Bounds on ground-state correlations in the attractive Hubbard model on the trimerized chain at n = 1/3

Spin-½ electrons move on an infinite one-dimensional lattice with sites A, B and C in each cell. Each cell's bonds, with the far end's cell offset in brackets, are of two types:
  α (in trimers): A–B, B–C, with t = 1
  β (between trimers): C–A(1), with t = 0.3
Each site has two bonds.

  H = −Σ_bonds t T_ij + Σ_sites U d_i,

with T_ij = Σ_σ (c†_iσ c_jσ + h.c.), n_i = n_i↑ + n_i↓ and d_i = n_i↑ n_i↓. Here U = −3. There are n = 1/3 electrons per site, or 1 per cell, and e is the ground-state energy per site. What can be proved about ⟨d(C0)⟩ and ⟨T(B0,C0)⟩ and about other local means, in any ground state averaged over the translations and point symmetries of H? Sites are named by position, so B1 is site B of cell 1.

Bounds and proved ranges are rounded outwards (lower ends down, upper ends up), and a tiny safety margin can shift even round values. Percentages and ratios come from the printed numbers.

Averaging also over spin rotations changes none of the means bounded here. The state's expectation values (moments) have the given density, and obey four more kinds of constraint. Minimizing and maximizing a mean over all symmetric moments that do so is a semidefinite program, whose dual certifies the range.

Positivity: ⟨O†O⟩ ≥ 0 for every O on one bond, and for all linear combinations of the following. Operators are taken from windows: those of radius 0 to 4, counted in bonds, around the sites C0 A1 hold 2, 4, 6, 8 and 10 sites. The largest supplies c_i; b_i. That of radius 1 supplies S_i; {n_i, n_i²}; c_i c_i; c†_i c_j; c_i c_j; ñ_i c_j; S_i c_j; c†_i c_j c_j; S_i S_j; c†_i c_j c_k; S_i c_l; ñ_i c_l; S_i b_j. Here a pair i, j is a bond; a triple i, j, k is any three connected sites; l is two bonds from i; ñ_i = n_i − 1; b_iσ = (2n_i,−σ − 1)c_iσ; S is the spin. Adjoints and all spin components are included. Positivity is also imposed for all O on the sites A0 B0 C0 and B0 C0 A1. These involve 566 moments and give e ≥ −0.75687.

Energy: a ground state lies below every trial state. Uncorrelated sites, filled at random so as to minimize just the on-site terms, have energy −0.5. A BCS state (on-site pair amplitudes up to 0.38) gives e ≤ −0.73607. Matrix-product states of bond dimension 16 and 40 give e ≤ −0.75330 and −0.75333. So the moments' energy is held below −0.75333.

Stationarity: ⟨[H, O]⟩ = 0 for every number-conserving O. A search among O of low degree gave 35 independent equations with no new moments, raising the bound to −0.75621. Of four simple examples, the three most violated without stationarity follow. We write P_ij = c†_i↑ c†_i↓ c_j↓ c_j↑ + h.c., X_ij = Σ_σ (c†_iσ c_jσ + h.c.) n_i,−σ, Y_ij = Σ_σ (c†_iσ c_jσ + h.c.)(n_i,−σ − n_j,−σ)², S_ij = ½ c†_i σ c_j + h.c. (σ being the Pauli matrices) and R_kij = c†_k↑ c†_k↓ (c_i↓ c_j↑ + c_j↓ c_i↑) + h.c.
O = Σ_σ c†_iσ c_jσ − h.c., with i = B1, j = A1, gives after merging equivalent terms
  −2⟨n(A1)⟩ + 2⟨n(B1)⟩ + 3⟨X(A1,B1)⟩ − 3⟨X(B1,A1)⟩ − ⟨T(A1,C1)⟩ + 0.3⟨T(C0,B1)⟩ = 0.
From the best trial state's unrounded means these terms are about −0.4188, 1.1625, 0.5421, −1.0216, −0.2971 and 0.0329, which cancel to four decimals. Without stationarity, the moments found at the lowest and highest ⟨d(C0)⟩ make it 0.06 and −0.09.
O = Σ_σ n_i,−σ c†_iσ c_jσ − h.c., with i = A1, j = B1, gives after merging equivalent terms
  4⟨d(A1)⟩ − ⟨n(A1) n(B1)⟩ + 4⟨S(A1)·S(B1)⟩ + 2⟨P(A1,B1)⟩ − 1.5⟨X(A1,B1)⟩ + 1.5⟨X(B1,A1)⟩ − 1.5⟨Y(A1,B1)⟩ + ⟨X(A1,C1)⟩ − 0.15⟨n(A1) T(C0,B1)⟩ + 0.6⟨S(A1)·S(C0,B1)⟩ + 0.3⟨R(A1,C0,B1)⟩ = 0.
From the best trial state's unrounded means these terms are about 0.25, −0.07, −0.19, 0.47, −0.27, 0.51, −0.78, 0.08, −0.003, −0.01 and 0.01, which cancel to two decimals. Without stationarity, the moments found at the lowest and highest ⟨d(C0)⟩ make it −0.08 and 0.08.
O = Σ_σ n_i,−σ c†_iσ c_jσ − h.c., with i = A1, j = C0, gives after merging equivalent terms
  1.2⟨d(C0)⟩ + ⟨X(A1,B0)⟩ − 0.3⟨n(C0) n(A1)⟩ + 1.2⟨S(C0)·S(A1)⟩ + 0.6⟨P(C0,A1)⟩ − 1.5⟨Y(C0,A1)⟩ − 0.5⟨n(A1) T(C0,B1)⟩ + 2⟨S(A1)·S(C0,B1)⟩ + ⟨R(A1,C0,B1)⟩ = 0.
From the best trial state's unrounded means these terms are about 0.0757, 0.0205, −0.0065, −0.0030, 0.0518, −0.1125, −0.0113, −0.0425 and 0.0278, which cancel to four decimals. Without stationarity, the moments found at the lowest and highest ⟨d(C0)⟩ make it −0.01 and 0.03.

Stability: the state is a ground state of H − μN for some chemical potential μ, so ⟨O†[H − μN, O]⟩ ≥ 0. This is imposed for linear combinations of one-site operators from the window of radius 1. Since μ is unknown, they have to conserve N. For Hermitian O it is the sum rule ⟨[O, [H, O]]⟩ ≥ 0:
  O = d(C0) gives ⟨X(C0,B0)⟩ + 0.3⟨X(C0,A1)⟩ ≥ 0;
  O = n(C0) gives ⟨T(B0,C0)⟩ + 0.3⟨T(C0,A1)⟩ ≥ 0.

The table has the proved ranges as constraints are added, and then as some are weakened again.
constraints | ⟨d(C0)⟩ | ⟨T(B0,C0)⟩ | seconds
single bonds and energy | 0.0028 to 0.1904 | 0.3930 to 0.7072 | 0.1
positivity and energy | 0.0409 to 0.0893 | 0.5437 to 0.6332 | 2
+ stationarity | 0.0606 to 0.0691 | 0.5776 to 0.5938 | 2
+ stability | 0.0606 to 0.0691 | 0.5776 to 0.5938 | 2
all four, with the mean-field ceiling −0.73607 | 0.0544 to 0.0894 | 0.5284 to 0.6049 | 2
no energy ceiling | 0.0000 to 0.2158 | −0.0001 to 0.7013 | 2
no energy ceiling and no stability | 0.0000 to 0.2158 | −0.7028 to 0.7013 | 2
For ⟨d(C0)⟩, stationarity narrows the range by 82%. With no ceiling it is 25 times as wide. For ⟨T(B0,C0)⟩, stationarity narrows the range by 82%. With no ceiling it is 43 times as wide, and there stability cuts 50% of the range.

With all constraints, the proved ranges are these, beside uncertified values.
mean | bonds apart | proved range | best trial state | mean field
⟨n(C0)⟩ | 0 | 0.204 to 0.223 | 0.209 | 0.188
⟨n(B0)⟩ | 0 | 0.554 to 0.592 | 0.581 | 0.625
⟨d(C0)⟩ | 0 | 0.0606 to 0.0691 | 0.0631 | 0.0494
⟨d(B0)⟩ | 0 | 0.209 to 0.230 | 0.224 | 0.240
⟨T(B0,C0)⟩ | 1 | 0.5776 to 0.5938 | 0.5868 | 0.5812
⟨T(C0,A1)⟩ | 1 | 0.083 to 0.197 | 0.119 | 0.102
⟨T(B0,A1)⟩ | 2 | 0.076 to 0.229 | 0.109 | 0.089
⟨S(C0)·S(A1)⟩ | 1 | −0.0067 to −0.0007 | −0.0025 | −0.0021
⟨S(B0)·S(C0)⟩ | 1 | −0.0498 to −0.0475 | −0.0485 | −0.0537
⟨S(B0)·S(A1)⟩ | 2 | −0.010 to 0.005 | −0.001 | −0.001
⟨n(C0) n(A1)⟩ | 1 | 0.002 to 0.108 | 0.022 | 0.035
⟨n(B0) n(C0)⟩ | 1 | 0.063 to 0.078 | 0.065 | 0.104
⟨n(B0) n(A1)⟩ | 2 | 0.000 to 0.275 | 0.059 | 0.116
⟨P(C0,A1)⟩ | 1 | −0.062 to 0.135 | 0.086 | 0.083
⟨P(B0,C0)⟩ | 1 | 0.226 to 0.241 | 0.237 | 0.194

The sign of the spin correlation is antiferromagnetic for ⟨S(C0)·S(A1)⟩ and ⟨S(B0)·S(C0)⟩, and left open for ⟨S(B0)·S(A1)⟩. The ranges prove, for instance, ⟨n(B0)⟩ > ⟨n(C0)⟩, ⟨d(B0)⟩ > ⟨d(C0)⟩, ⟨T(B0,C0)⟩ > ⟨T(C0,A1)⟩ and ⟨S(C0)·S(A1)⟩ > ⟨S(B0)·S(C0)⟩. They exclude the mean-field value of 7 of these means. The energy itself is known to 1.1% of the 0.25333 gained over the uncorrelated sites: −0.75621 ≤ e ≤ −0.75333.